Proving Temple's hypothesis for ¹Σ⁺, ³Σ⁺ and ³Π in BeH₂⁴⁺ (line with spacings R and 3R/2, R = 1.25 bohr)

Two electrons move in the continuum around fixed nuclei: Be, H(1) and H(2) lie on a line in that order, with spacings R and 3R/2, where R = 1.25. In atomic units Ĥ = h₁ + h₂ + 1/r₁₂, with h = −∇²/2 − 4/r_Be − 1/r_H(1) − 1/r_H(2). Energies omit the nuclear repulsion, 4/1.25 + 1/1.875 + 4/3.125 ≈ 5.013. The point group is C∞v, of whose rotations about the z axis only multiples of 45° are used to sort the states. In each of the sectors ¹Σ⁺ (totally symmetric), ³Σ⁺ and ³Π (transforming like x), the levels are E₀ ≤ E₁ ≤ …, with each multiplet counted once. How much repulsion must a bound on E₁ keep for Temple's inequality to bound E₀?

Bounds are rounded outwards (lower ones and ρ down, upper ones up). Gaps and widths come from the printed numbers, and the gaps are rounded up.

For a normalized ψ of K symmetrized correlated Gaussians, λ = ⟨Ĥ⟩ is an upper bound and r = (Ĥ − λ)ψ is the residual. If λ < ρ ≤ E₁, then (Ĥ − E₀)(Ĥ − ρ) ≥ 0, which gives Temple's E₀ ≥ λ − ‖r‖²/(ρ − λ). Even with half its kinetic energy, h is certified to stay above −18.5. So with T the electrons' kinetic energy and any s > 0, Ĥ + c ≥ (T + s)/2 for c = 37 + s/2. Dividing the product by Ĥ + c discounts the residual's short wavelengths, and gives the weighted bound E₀ ≥ λ − μ(ρ + c)/(ρ − λ) for a certified μ ≥ 2⟨r|(T + s)⁻¹|r⟩. Both norms are rounded up far enough to cover the rounding of λ.

The states of h below −0.82 are counted by the eigenvalues above 1 of its Birman–Schwinger kernel. Expanding that in 1950 Sturmians, with a bound on the rest, shows that eigenvalue number 32 is at most 0.978, so there are only 31: 11×σ + 6×π + 3×δ + φ. Gaussian orbitals |i⟩ approximate those, and 7×σ + 3×π + δ more, marked °, allow for correlation. Bounds on their residuals prove h ≥ Σ eᵢ|i⟩⟨i| − 0.82(1 − P), where P projects on all 46. These are the main ones used below, with their radius about the centre of charge, their mean inverse distance from each kind of centre (which shows where they sit) and their e:

orbital | √⟨r²⟩ | ⟨1/r_Be⟩ | ⟨1/r_H(1)⟩ | ⟨1/r_H(2)⟩ | e
1σ | 0.837 | 4.00 | 0.81 | 0.32 | −9.128
2σ | 1.02 | 1.02 | 1.52 | 0.47 | −3.717
1π | 1.39 | 1.05 | 0.71 | 0.33 | −2.989
3σ | 1.86 | 1.05 | 0.51 | 0.27 | −2.754
4σ | 2.2 | 0.54 | 0.68 | 1.04 | −2.307
2π | 2.1 | 0.55 | 0.61 | 0.44 | −1.817
5σ | 2.3 | 0.56 | 0.72 | 0.38 | −1.774
3π | 3.0 | 0.50 | 0.41 | 0.25 | −1.496
6σ | 2.7 | 0.53 | 0.55 | 0.74 | −1.456
7σ | 3.5 | 0.50 | 0.32 | 0.21 | −1.381
4π | 3.2 | 0.38 | 0.39 | 0.44 | −1.187
5π | 4.0 | 0.33 | 0.35 | 0.27 | −1.044
11σ | 5.7 | 0.29 | 0.21 | 0.16 | −0.842
12σ° | 2.6 | 0.64 | 0.72 | 1.04 | −0.513
7π° | 2.6 | 0.95 | 0.51 | 0.29 | −0.512
15σ° | 2.7 | 0.83 | 0.94 | 0.69 | −0.086
17σ° | 1.1 | 2.79 | 1.17 | 0.38 | 3.852

Without repulsion a configuration has its bare energy, the sum of its e. A state with an electron outside P is only known to lie above −9.128 − 0.82 = −9.948, a ceiling on every bound from these orbitals. Bazley's projection restores part of the repulsion: by Cauchy–Schwarz, 1/r₁₂ is at least the operator that is (Q r₁₂ Q)⁻¹ on a set Q of configurations and 0 elsewhere, so that replacement lowers every level. A bound is set either by an eigenvalue of the matrix inside Q or by something left outside. Q starts from the lowest two configurations. Each later step adds the lowest one outside if that holds the bound down, and otherwise the one that gains most at that step. The first few give a certificate: with their bare energies D on a diagonal and a rounded matrix M ≥ Q r₁₂ Q, completing squares in D + M⁻¹ − x leaves as many negative ones as there are eigenvalues below x. That is done with the exact M⁻¹ and shown rounded, without terms under 0.0005, and rounding M and x can leave it a little below the table's row for the same configurations. The conclusions use each table's last row, and not these short certificates. Each table also shows how far below λ the two bounds on E₀ fall with that ρ, rounded up.

¹Σ⁺ has 18·19/2 (σ⊗σ) + 9·10/2 (π⊗π) + 4·5/2 (δ⊗δ) + 1·2/2 (φ⊗φ) = 227 configurations. With K = 128 (8.1 s), λ = −15.9123414, ‖r‖² = 1.23, s = 10, c = 42 and μ = 1.95×10⁻⁶.

added to Q | its bare energy | ρ set by | ρ | ρ − λ | Temple gap | weighted gap
nothing |  | 1σ 2σ | −12.845 | 3.0673414 | 0.401 | 0.0000186
(1σ)² | −9.128 − 9.128 = −18.256 | 1σ 2σ | −12.845 | 3.0673414 | 0.401 | 0.0000186
1σ 2σ | −9.128 − 3.717 = −12.845 | Q's matrix | −12.065 | 3.8473414 | 0.320 | 0.0000152
1σ 4σ | −9.128 − 2.307 = −11.435 | Q's matrix | −12.044 | 3.8683414 | 0.318 | 0.0000152
1σ 6σ | −9.128 − 1.456 = −10.584 | Q's matrix | −12.029 | 3.8833414 | 0.317 | 0.0000151
1σ 17σ° | −9.128 + 3.852 = −5.276 | Q's matrix | −12.021 | 3.8913414 | 0.317 | 0.0000151
1σ 12σ° | −9.128 − 0.513 = −9.641 | Q's matrix | −12.012 | 3.9003414 | 0.316 | 0.0000150
all 227 |  | Q's matrix | −11.945 | 3.9673414 | 0.311 | 0.0000148

Dropping the repulsion already gives ρ > λ. For the first three, with x = −12.045:

rows of M | rows of M⁻¹, to four decimals | diagonal of D + M⁻¹ − x
0.549  −0.103  −0.047 | 1.8567  0.1618  0.0564 | −4.3543
−0.103  1.310  −0.367 | 0.1618  0.8089  0.1172 | 0.0089
−0.047  −0.367  2.598 | 0.0564  0.1172  0.4025 | 1.0125

The quadratic form is about −4.354(v₁ − 0.037v₂ − 0.013v₃)² + 1.013(v₃ + 0.118v₂)² + 0.0009v₂². Outside Q nothing is below 1σ 3σ at −11.882, so E₁ ≥ −12.045, against the table's −12.044.

³Σ⁺ has 18·17/2 (σ⊗σ) + 9·8/2 (π⊗π) + 4·3/2 (δ⊗δ) = 195 configurations. With K = 256 (28 s), λ = −12.029056, ‖r‖² = 0.932, s = 10, c = 42 and μ = 4.66×10⁻⁶.

added to Q | its bare energy | ρ set by | ρ | ρ − λ | Temple gap | weighted gap
nothing |  | 1σ 3σ | −11.882 | 0.147056 | 6.34 | 0.000955
1σ 2σ | −9.128 − 3.717 = −12.845 | 1σ 3σ | −11.882 | 0.147056 | 6.34 | 0.000955
1σ 3σ | −9.128 − 2.754 = −11.882 | 1σ 4σ | −11.435 | 0.594056 | 1.57 | 0.000240
1σ 4σ | −9.128 − 2.307 = −11.435 | Q's matrix | −11.175 | 0.854056 | 1.10 | 0.000169
1σ 7σ | −9.128 − 1.381 = −10.509 | Q's matrix | −11.157 | 0.872056 | 1.07 | 0.000165
1σ 15σ° | −9.128 − 0.086 = −9.214 | Q's matrix | −11.152 | 0.877056 | 1.07 | 0.000164
1σ 11σ | −9.128 − 0.842 = −9.970 | Q's matrix | −11.144 | 0.885056 | 1.06 | 0.000163
all 195 |  | Q's matrix | −11.099 | 0.930056 | 1.01 | 0.000155

Dropping the repulsion already gives ρ > λ. For the first three, with x = −11.176:

rows of M | rows of M⁻¹, to four decimals | diagonal of D + M⁻¹ − x
1.367  −0.099  −0.341 | 0.7596  0.0493  0.0983 | −0.9094
−0.099  1.427  0.049 | 0.0493  0.7044  −0.0068 | −0.0016
−0.341  0.049  2.610 | 0.0983  −0.0068  0.3961 | 0.1371

The quadratic form is about −0.909(v₁ − 0.054v₂ − 0.108v₃)² + 0.148(v₃ − 0.010v₂)² + 0.0011v₂². Outside Q nothing is below 1σ 5σ at −10.902, so E₁ ≥ −11.176, against the table's −11.175.

³Π has 18·9 (σ⊗π) + 9·4 (π⊗δ) + 4·1 (δ⊗φ) = 202 configurations. With K = 256 (43 s), λ = −11.241505, ‖r‖² = 1.11, s = 10, c = 42 and μ = 1.10×10⁻⁵. This ψ also reaches ³Φ, which Bazley's bound puts above −9.948.

added to Q | its bare energy | ρ set by | ρ | ρ − λ | Temple gap | weighted gap
nothing |  | 1σ 2π | −10.945 | 0.296505 | 3.75 | 0.001153
1σ 1π | −9.128 − 2.989 = −12.117 | 1σ 2π | −10.945 | 0.296505 | 3.75 | 0.001153
1σ 2π | −9.128 − 1.817 = −10.945 | 1σ 3π | −10.624 | 0.617505 | 1.80 | 0.000559
1σ 3π | −9.128 − 1.496 = −10.624 | Q's matrix | −10.490 | 0.751505 | 1.48 | 0.000462
1σ 4π | −9.128 − 1.187 = −10.315 | Q's matrix | −10.483 | 0.758505 | 1.47 | 0.000458
1σ 7π° | −9.128 − 0.512 = −9.640 | Q's matrix | −10.475 | 0.766505 | 1.45 | 0.000453
1σ 5π | −9.128 − 1.044 = −10.172 | Q's matrix | −10.467 | 0.774505 | 1.44 | 0.000448
all 202 |  | Q's matrix | −10.455 | 0.786505 | 1.42 | 0.000442

Dropping the repulsion already gives ρ > λ. For the first three, with x = −10.491:

rows of M | rows of M⁻¹, to four decimals | diagonal of D + M⁻¹ − x
1.283  −0.232  −0.314 | 0.8151  0.0743  0.0910 | −0.8109
−0.232  2.276  0.219 | 0.0743  0.4497  −0.0285 | −0.0043
−0.314  0.219  2.634 | 0.0910  −0.0285  0.3929 | 0.2599

The quadratic form is about −0.811(v₁ − 0.092v₂ − 0.112v₃)² + 0.270(v₃ − 0.075v₂)² + 0.0010v₂². Outside Q nothing is below 1σ 4π at −10.315, so E₁ ≥ −10.491, against the table's −10.490.

Below, E₀ is enclosed by λ and the smallest gap. Separate Ritz calculations bound E₁ from above. The width of E₀'s enclosure is given relative to the ionization energy (the ion's ground energy, from a separate trial function, less this level's upper bound: −9.126 + 15.912 = 6.786 for ¹Σ⁺, −9.126 + 12.029 = 2.903 for ³Σ⁺, −9.126 + 11.241 = 2.115 for ³Π).

sector | leading configurations of E₀ → E₁ (uncertified) | E₀ | width | E₁ | E₁ − E₀
¹Σ⁺ | (1σ)² (98%) → 1σ 2σ (93%) | [−15.9123562, −15.9123414] | 0.00022% | [−11.945, −11.917] | [3.967, 3.996]
³Σ⁺ | 1σ 2σ (97%) → 1σ 3σ (95%) | [−12.029211, −12.029056] | 0.0053% | [−11.099, −11.089] | [0.930, 0.941]
³Π | 1σ 1π (95%) → 1σ 2π (90%) | [−11.241947, −11.241505] | 0.021% | [−10.455, −10.440] | [0.786, 0.802]

The second Ritz value of ψ's Gaussians, −11.870 in ¹Σ⁺, is above E₁ and would be a false ρ. The lowest triplet is ³Σ⁺, as the same methods give ³Π ≥ −11.241947, ³Δ ≥ −10.267 and at least −9.948 in every other sector.